Boundary terms in a cluster bound for the Hubbard model on the diamond chain at n = 1

Spin-½ electrons move on an infinite one-dimensional lattice with sites A, B and C in each cell. Each cell's bonds, with the far end's cell offset in brackets, are A–B, A–C, B–A(1), C–A(1). Coordination numbers are 4 for A, and 2 for B and C.

  H = −Σ_bonds t T_ij + Σ_sites (U/2) q_i²,

with T_ij = Σ_σ (c†_iσ c_jσ + h.c.) and q_i = n_i − 1. Here t = 1 and U = 8. There is n = 1 electron per site, and e is the ground-state energy per site.

Take the cluster A0 B0 C0 A1 B1, with sites numbered 1 to 5 in that order. Sites are named by position, so B1 is site B of cell 1. Which equalities between the means of equivalent operators raise its lower bound on e most, starting from equal weights?

Bounds are rounded outwards (lower ones down, upper ones up). Gaps and percentages come from the printed numbers.

Averaging a ground state over the lattice's symmetries keeps its energy and gives equivalent terms equal means. The equivalent sites are B ~ C. So if a cluster operator h has the same total coefficient, for each type of term, as one cell of H, then 3e = ⟨h⟩, which is at least the lowest level λ of h over all sectors of particle number and Sᶻ. Particle–hole symmetry makes a chemical potential unnecessary. A cluster's means refer to the lowest state of h, or to a mixture if there are several. The cluster has the bonds 12 13 24 34 45. Equal weights give
  h = −0.8(T_12 + T_13 + T_24 + T_34 + T_45) + 2(q_1² + q_4²) + (8/3)(q_2² + q_3² + q_5²),
and e ≥ −0.5354. The largest sector has 100 states. Some of the means that should agree are (uncertified)
  q_1² 0.113, q_4² 0.143;
  q_2² 0.095, q_3² 0.095, q_5² 0.073;
  T_12 0.751, T_13 0.751, T_24 0.561, T_34 0.561, T_45 0.903.

Upper bounds come from trial states. Uncorrelated sites, filled at random so as to minimize just the on-site terms, have energy 0. A Hartree–Fock state (local spins up to 0.47, a net spin of 0.17 per site) gives e ≤ −0.3183. Matrix-product states of bond dimension 16 and 40 give e ≤ −0.3719 and −0.3721, the last with Sᶻ = 1/2 per cell. A gap is the distance from a lower bound to −0.3721, relative to the energy 0.3721 gained over the uncorrelated sites.

If operators F and G are equivalent in the lattice, a multiple of F − G may be added to h, and the best one forces ⟨F⟩ = ⟨G⟩. We write S_i for the spin at i, X_ij = Σ_σ (c†_iσ c_jσ + h.c.)(n_i,−σ − ½), Y_ij = Σ_σ (c†_iσ c_jσ + h.c.)(n_i,−σ − n_j,−σ)² and R_kij = c†_k↑ c†_k↓ (c_i↓ c_j↑ + c_j↓ c_i↑) + h.c. For the five types of operator whose means disagree most, among simple ones on up to three orbitals, imposing just the most violated relation gives
  Y_45 − Y_34, with mean 0.351: e ≥ −0.5301;
  T_45 − T_34, with mean 0.342: e ≥ −0.5301;
  S_3·S_4 − S_4·S_5, with mean 0.223: e ≥ −0.5308;
  q_3² T_45 − q_5² T_34, with mean 0.047: e ≥ −0.5262;
  q_2² T_45 − q_5² T_24, with mean 0.047: e ≥ −0.5262.
Each step below makes such trials and keeps the best, reoptimizing all coefficients. An arrow is a translation, and ~ another symmetry.
step | F | G | their sites | ⟨F⟩, ⟨G⟩ before | both after | lower bound | its rise as a share of the starting gap
1 | q_3² T_45 | q_5² T_34 | C0 A1 B1 ~ B1 C0 A1 | 0.077, 0.030 | 0.041 | −0.5262 | 5.6%
2 | q_2² T_45 | q_5² T_24 | B0 A1 B1 ~ B1 B0 A1 | 0.081, 0.031 | 0.042 | −0.5162 | 6.1%
3 | X_41 | X_14 | A1 A0 ~ A0 A1 | 0.082, 0.033 | 0.063 | −0.5111 | 3.1%
4 | q_4² | q_1² | A1 → A0 | 0.135, 0.084 | 0.107 | −0.5057 | 3.3%
5 | R_123 | R_423 | A0 B0 C0 ~ A1 B0 C0 | 0.103, 0.054 | 0.078 | −0.4862 | 12%
6 | q_2² | q_5² | B0 → B1 | 0.091, 0.040 | 0.066 | −0.4811 | 3.1%
7 | q_3² | q_2² | C0 ~ B0 | 0.102, 0.066 | 0.080 | −0.4787 | 1.5%
8 | T_45 | T_24 | A1 B1 ~ B0 A1 | 0.783, 0.545 | 0.699 | −0.4753 | 2.1%
9 | Y_13 | Y_34 | A0 C0 ~ C0 A1 | 0.699, 0.486 | 0.599 | −0.4726 | 1.7%

At step 5 the largest mismatch, 0.244 between Y_13 and Y_34, would have gained 0.0022, against 0.0195 for the one kept. Steps 1, 2, 3, 5 and 9 bring in operators that h did not contain. Rounded to three decimals, the final certificate adds to h
  0.235(q_3² T_45 − q_5² T_34) + 0.217(q_2² T_45 − q_5² T_24) + 0.678(X_41 − X_14) + 2.133(q_4² − q_1²) + 1.519(R_123 − R_423) + 1.894(q_2² − q_5²) + 0.577(q_3² − q_2²) + 0.15(T_45 − T_24) + 0.08(Y_13 − Y_34).
With 0, 1, 2, … electrons the lowest levels are about 12.00, 6.40, 1.50, −0.77, −1.418, −1.418, −1.418, −0.77, 1.50, 6.40, 12.00. The proved minimum gives e ≥ −1.4182/3 ≥ −0.4728. A separate certificate, not shown, has less rounded coefficients, and its own minimum over all particle numbers gives −0.4726.

Optimizing the weights of H's terms imposes 7 relations and gives −0.4752. Whole families, with P_ij = c†_i↑ c†_i↓ c_j↓ c_j↑ + h.c. and S_ij = ½ c†_i σ c_j + h.c. (σ being the Pauli matrices), add to that:
family | more relations | lower bound | share of that gap closed
+ Y_ij | 4 | −0.4634 | 11%
+ S_i·S_j | 4 | −0.4691 | 5.9%
+ q_k² T_ij | 8 | −0.4728 | 2.3%
+ q_k² S_i·S_j | 10 | −0.4729 | 2.2%
+ S_k·S_ij | 2 | −0.4734 | 1.7%
+ X_ij | 4 | −0.4745 | 0.7%
+ q_i² q_j² | 4 | −0.4745 | 0.7%
+ P_ij | 4 | −0.4748 | 0.4%
+ q_i q_j | 4 | −0.4748 | 0.4%
+ q_k T_ij | 2 | −0.4749 | 0.3%
+ R_kij | 2 | −0.4749 | 0.3%
+ the families on up to two orbitals together | 24 | −0.4603 | 14%
+ the families on up to three orbitals together | 48 | −0.4563 | 18%
The first eight families' largest mismatches at the optimized weights are Y_12 0.621 against Y_45 0.572; S_4·S_5 −0.291 against S_1·S_2 −0.403; q_3² T_24 0.028 against q_3² T_12 0.018; q_2² S_3·S_4 −0.019 against q_2² S_1·S_3 −0.024; S_1·S_23 0.054 against S_4·S_23 −0.007; X_41 0.042 against X_14 0.034; q_1² q_3² 0.044 against q_2² q_4² 0.042; P_45 0.041 against P_34 0.038.
The last row took 2 s from a warm start, and the nine chosen relations reach 79% of its gain over their starting point.

The gap 0.0842 of the best bound splits among the terms of H by the difference of their uncertified means:
term | coefficient per site | mean in the bound | in the best trial state | part of the gap
q_i² on A | 4/3 | 0.11705 | 0.11208 | −0.0066
q_i² on B and C | 8/3 | 0.08075 | 0.06063 | −0.0537
T_ij | −4/3 | 0.62071 | 0.51249 | 0.1443
These approximate parts add up to 0.0840.

Result: −0.4563 ≤ e ≤ −0.3721, a gap of 23%. The lower bound comes from adding the families on up to three orbitals together, by a separate certificate that is not shown. The best mean-field energy found, −0.3183, is too high by 0.0538 to 0.1380.